XY star of five spins with a mode that reaches two spins

With Pauli matrices X, Y, Z, and no cut-off on the quanta, whose energy is the unit,
H = h + a†a + gV(a + a†), g = 0.6,
h = 0.25(Z₁ + Z₂ + Z₃ + Z₄ + Z₅) + 0.25(X₁X₂ + Y₁Y₂ + X₁X₃ + Y₁Y₃ + X₁X₄ + Y₁Y₄ + X₁X₅ + Y₁Y₅),
V = Z₂ + Z₄.
Enclose the lowest energy E.

Bounds, which may include a small safety margin, are rounded outwards (lower ones down, upper ones up). Gaps come from the printed numbers.

h has the lowest level −1.750. With |A|² = A†A, dropping |a + gV|² leaves h − 0.36V² ≥ −3.016, where
V² = 2 + 2Z₂Z₄.
The bound ignores the commutators
C = [h, V] = −0.5i(X₁Y₂ − Y₁X₂ + X₁Y₄ − Y₁X₄),
D = [V, C] = −X₁X₂ − Y₁Y₂ − X₁X₄ − Y₁Y₄,
C†C = 1 − 0.5(Z₁Z₂ + Z₁Z₄ − X₂X₄ − Y₂Y₄).

Eigenstates have ⟨[H, Va]⟩ = ⟨(C − V)a − gV²⟩ = 0. Adding cg times this and its adjoint turns the square into |a + g(1 − c)V − gcC|², and leaves h − g²[(1 + c²)V² − c(1 − c)D + c²C†C]. Its lowest level, a lower bound on E for any c, is at least −3.011 at c = 0.02, −3.008 at 0.03, −3.005 at 0.05, −3.005 at 0.1 and −3.017 at 0.15 (near the best of eleven values tried, 10 ms in all). For c = 0.05 the operator is
h − 0.3609V² + 0.0171D − 0.0009C†C = −0.7227 + 0.25(Z₁ + Z₂ + Z₃ + Z₄ + Z₅) + 0.2329(X₁X₂ + Y₁Y₂ + X₁X₄ + Y₁Y₄) + 0.00045(Z₁Z₂ + Z₁Z₄ − X₂X₄ − Y₂Y₄) + 0.25(X₁X₃ + Y₁Y₃ + X₁X₅ + Y₁Y₅) − 0.7218Z₂Z₄.

The adiabatic bound works with the coordinate q = (a + a†)/2 instead. The zero-point energy of an oscillator of frequency κ gives a†a ≥ (1 − κ²)q² − (1 − κ)/2, and what is left can be minimized at each q. The lowest level of h + 1.2qV is concave in q, so it lies above its chords, and its slope is at most 2.4 in size. At q = −1.4, −1.2, …, 1.4 it is at least −3.883, −3.412, −2.945, −2.483, −2.03, −1.695, −1.483, −1.751, −2.14, −2.568, −3.016, −3.475, −3.94, −4.409, −4.881. With κ = 0.15 the worst piece is −1.577 − 2.36q + 0.9775q² − 0.425, at q ≈ 1.207, so E ≥ −3.427. A finer and wider grid gives −3.427 at κ = 0.15, and a coherent state at q = 1.2 gives E ≤ −2.968.

Ritz gives −2.403 with 1 quantum, −2.722 with 2, −2.941 with 4 and −2.97729 with 8. From below, E ≥ x if every 32×32 pivot Fₙ = h + n − x − (n + 1)g²VFₙ₊₁⁻¹V is positive, where a completed square shows Fₙ ≥ n/2 for large n. With that and Ritz at 21 quanta, E is in [−2.9774022, −2.9774021] (60 ms). Relative to the shift from h's level (≈ 1.23) the gaps are 3.1% (square), 2.2% (commutator) and 37% (adiabatic).

uncertified means | h | V² | D | C†C
lowest level at c = 0 | −1.65 | 3.79 | 0.96 | 1.20
at c = 0.05 | −1.64 | 3.81 | 0.90 | 1.18
Ritz state, with ⟨a†a⟩ ≈ 1.4 | −1.60 | 3.89 | 0.66 | 1.13

As g varies, with the lower bounds on the left:
g | square | commutator (c) | adiabatic (κ) | E | coherent state
0.15 | −1.819 | −1.816 (0.15) | −2.006 (0.75) | [−1.811, −1.810] | −1.803
0.3 | −2.038 | −2.029 (0.15) | −2.342 (0.5) | [−2.011, −2.010] | −1.994
0.45 | −2.432 | −2.419 (0.1) | −2.802 (0.3) | [−2.393, −2.392] | −2.378
0.6 | −3.016 | −3.005 (0.05) | −3.427 (0.15) | [−2.978, −2.977] | −2.968
0.9 | −4.763 | −4.754 (0.05) | −5.216 (0.1) | [−4.736, −4.735] | −4.732
1.2 | −7.257 | −7.251 (0.03) | −7.728 (0.05) | [−7.239, −7.238] | −7.237